The bottom of a frustrated band on an infinite decorated chain of three sites per cell

The operator cᵢ† puts a particle on site i. H is the sum of h over all shifts of the site numbers by multiples of 3. Enclose the lowest one-particle energy E₀ for
  (a) h = (c₁†c₂ + c₁†c₃ + c₁†c₅ + c₂†c₃ − c₂†c₄ + c₂†c₆ + h.c.) + 2c₁†c₁ − c₂†c₂ + c₃†c₃
  (b) h = (c₁†c₂ − c₁†c₃ − c₁†c₅ − c₂†c₃ − c₂†c₄ + c₂†c₆ + h.c.) + c₂†c₂ + c₃†c₃
  (c) h = (2c₁†c₂ + c₁†c₃ + 2c₁†c₅ + c₂†c₃ + 2c₂†c₄ + c₂†c₆ + h.c.)
  (d) h = (2c₁†c₂ + 2c₁†c₃ − c₁†c₅ + 2c₂†c₃ − c₂†c₄ − 2c₂†c₆ + h.c.) − c₃†c₃

Bounds, including intermediate ones, are rounded outwards (lower ones down, upper ones up). Percentages come from the rounded numbers as printed.

(a) For amplitudes that gain a phase z = exp(ik) per cell, H becomes
  [2, 1 + z − z⁻¹, 1]
  [1 + z⁻¹ − z, −1, 1 + z]
  [1, 1 + z⁻¹, 1]
Making every hopping negative can only lower E₀, as replacing ψ by |ψ| shows. The least ratio Hψ/ψ of any positive ψ is then a lower bound (Barta). With all hoppings negative and z = 1, (3, 5, 3) goes to (−12, −20, −10), so E₀ ≥ −4.

With the true signs, and x = cos k in [−1, 1], the leading minors of H + 2.9 are
  4.9
  4x² + 4.31 ≥ 4.31, least at x = 0
  19.6x² − 7.8x + 3.109 ≥ 2.3329, least at x ≈ 0.199
The last is never negative and the others are positive, so by Sylvester's criterion E₀ ≥ −2.9. But det(H + 2.8) = 19.2x² − 7.6x + 0.432 is −0.32 at x = 0.2, so a level lies below −2.8.

Hence −2.9 ≤ E₀ ≤ −2.8, a gap of 2.9% of the upper bound's depth below the spectrum's mean (at 2/3). Numerically (uncertified) E₀ ≈ −2.8125, so the lower bound has 88% of the slack.

(b) Now H(z) is
  [0, 1 − z − z⁻¹, −1]
  [1 − z⁻¹ − z, 1, −1 + z]
  [−1, −1 + z⁻¹, 1]
With all hoppings negative and z = 1, (3, 3, 2) goes to (−11, −10, −7), so E₀ ≥ −11/3 ≥ −3.67.

With the true signs, the leading minors of H + 2.7 are
  2.7
  −4x² + 4x + 8.99 ≥ 0.99, least at x = −1
  −10.8x² + 14.2x + 26.163 ≥ 1.163, least at x = −1
So E₀ ≥ −2.7. But det(H + 2.6) = −10.4x² + 13.6x + 23.296 is −0.704 at x = −1, so a level lies below −2.6.

Hence −2.7 ≤ E₀ ≤ −2.6, a gap of 3.1% of the upper bound's depth below the spectrum's mean (at 2/3). Numerically E₀ ≈ −2.6390, so the lower bound has 61% of the slack.

(c) Now H(z) is
  [0, 2 + 2z + 2z⁻¹, 1]
  [2 + 2z⁻¹ + 2z, 0, 1 + z]
  [1, 1 + z⁻¹, 0]
With all hoppings negative and z = 1, (9, 9, 4) goes to (−58, −62, −27), so E₀ ≥ −62/9 ≥ −6.89.

With the true signs, the leading minors of H + 6.1 are
  6.1
  −16x² − 16x + 33.21 ≥ 1.21, least at x = 1
  −89.6x² − 97.8x + 188.281 ≥ 0.881, least at x = 1
So E₀ ≥ −6.1. But det(H + 6) = −88x² − 96x + 178 is −6 at x = 1, so a level lies below −6.

Hence −6.1 ≤ E₀ ≤ −6, a gap of 1.7% of the upper bound's depth below the spectrum's mean (at 0). Numerically E₀ ≈ −6.0875, so the upper bound has 88% of the slack.

(d) Now H(z) is
  [0, 2 − z − z⁻¹, 2]
  [2 − z⁻¹ − z, 0, 2 − 2z]
  [2, 2 − 2z⁻¹, −1]
With all hoppings negative and z = 1, (5, 6, 6) goes to (−36, −44, −40), so E₀ ≥ −22/3 ≥ −7.34.

With the true signs, the leading minors of H + 5 are
  5
  −4x² + 8x + 21 ≥ 9, least at x = −1
  40x + 40 ≥ 0, least at x = −1
So E₀ ≥ −5. The determinant reaches 0. The bounds meet, so E₀ = −5.